Casimir bounds for Ni₁₀ as a 10-site fragment of the simple cubic lattice

All 10 sites are Ni²⁺ (s = 1). H = Σ J Sᵢ·Sⱼ over 12 bonds (model values, cm⁻¹):
J = 8 on 1–4, 2–4, 3–4, 3–6, 4–5, 4–7, 4–9, 5–8, 6–7, 7–8, 7–10, 9–10
Bound E₀, the lowest of its 59,049 energies, by splitting H into solvable pieces.

Bounds are rounded outwards (lower ones down, upper ones up). Gaps, the slack and its shares come from the printed numbers.

If H is a sum of pieces, E₀ is at least the sum of their lowest eigenvalues. S(A) sums the spins on the sites A, so S(A)² = Σ s(s+1) + 2Σ Sᵢ·Sⱼ. Two such spins of sizes a and b, coupled to c (written a ⊗ b → c), have S(A)·S(B) = [c(c+1) − a(a+1) − b(b+1)]/2. Images are under the 12 symmetries generated by (5 9)(8 10), (3 5)(6 8) and (1 2).

Minimizing each bond, E₀ ≥ −12×8×1×(1 + 1) = −192. That would need S₄·S(1,2,3,5,7,9) = −6×2 = −12, below its minimum −7.

A star is a site with some of its neighbours. A linear program shares the couplings among stars:
  8 S₄·S(1,2,3,5,7,9) ≥ −8×1×(6 + 1) = −56
  8 S₆·S(3,7) ≥ −8×1×(2 + 1) = −24; likewise S₈·S(5,7) and S₁₀·S(7,9)
So E₀ ≥ −56 − 3×24 = −128. Bicliques such as S(3,7)·S(4,6) gain nothing.

Any state's mean energy bounds E₀ from above. A collinear state with 4, 6, 8, 10 down satisfies every bond and gives −12×8 = −96. In a coupled state Sᵢ acts as gᵢS(A) (projection theorem), with g = 1 at first. Joining A to B adds the energy K times the product S(A)·S(B), where K = Σ J gᵢgⱼ over the bonds between them:
  Align S(1,2,5,7) to 4: g = 1/4.
  Align S(4,10) to 2: g = 1/2.
  S(1,2,5,7) with S₈, 4 ⊗ 1 → 3: product (12 − 20 − 2)/2 = −5, K = 2×8×(1/4) = 4, energy −20; g scales by (20 − 5)/12 = 5/4 and −1/4.
  S(1,2,5,7,8) with S₃, 3 ⊗ 1 → 4: product (20 − 12 − 2)/2 = 3, K = 0, energy 0; g scales by (12 + 3)/20 = 3/4 and 1/4.
  S(1,2,3,5,7,8) with S₆, 4 ⊗ 1 → 3: product (12 − 20 − 2)/2 = −5, K = 8×(1/4) + 8×(15/64) = 3.875, energy −19.375; g scales by (20 − 5)/12 = 5/4 and −1/4.
  S(1,2,3,5,6,7,8) with S₉, 3 ⊗ 1 → 4: product (20 − 12 − 2)/2 = 3, K = 0, energy 0; g scales by (12 + 3)/20 = 3/4 and 1/4.
  S(1,2,3,5…9) with S(4,10), 4 ⊗ 2 → 2: product (6 − 20 − 6)/2 = −10, K = 5×8×(225/1024)×(1/2) + 8×(15/64)×(1/2) + 2×8×(1/4)×(1/2) = 1877/256, energy −9385/128.
So E₀ ≤ −20 − 19.375 − 9385/128 < −112.69, with S = 2.

method | certified E₀ | relative gap to −119.80
12 bonds | ≥ −192.00 | 60%
+ 74 stars | ≥ −128.00 | 6.8%
+ 3 bicliques | ≥ −128.00 | 6.8%
+ mixtures of S(A)², S(B)², S(A)·S(B) (0.1 s) | ≥ −128.00 | 6.8%
SDP, ⟨O†O⟩ ≥ 0 for O linear in the spins (14 moments, <0.1 s) | ≥ −192.01 | 60%
SDP, O quadratic (199 moments, 0.2 s) | ≥ −120.46 | 0.55%
collinear | ≤ −96.00 | 20%
coupled | ≤ −112.69 | 5.9%
matrix-product state (37 multiplets kept, S = 2, 0.9 s) | ≤ −119.80 | 0

Uncertified ⟨Sᵢ·Sⱼ⟩, averaged over images, in the matrix-product state (coupled state in brackets): −1.176 (−1.099) on 1–4, −1.090 (−1.174) on 3–4, −1.553 (−1.250) on 3–6, −1.060 (−1.099) on 4–7, −1.212 (−1.174) on 6–7. The last split's slack, −119.8 + 128 = 8.2, divides among its pieces by how far their means in that state (from unrounded correlations) exceed their minima:
piece | mean | minimum | share with images
8 S₆·S(3,7) | −22.12 | −24 | 69%
8 S₄·S(1,2,3,5,7,9) | −53.45 | −56 | 31%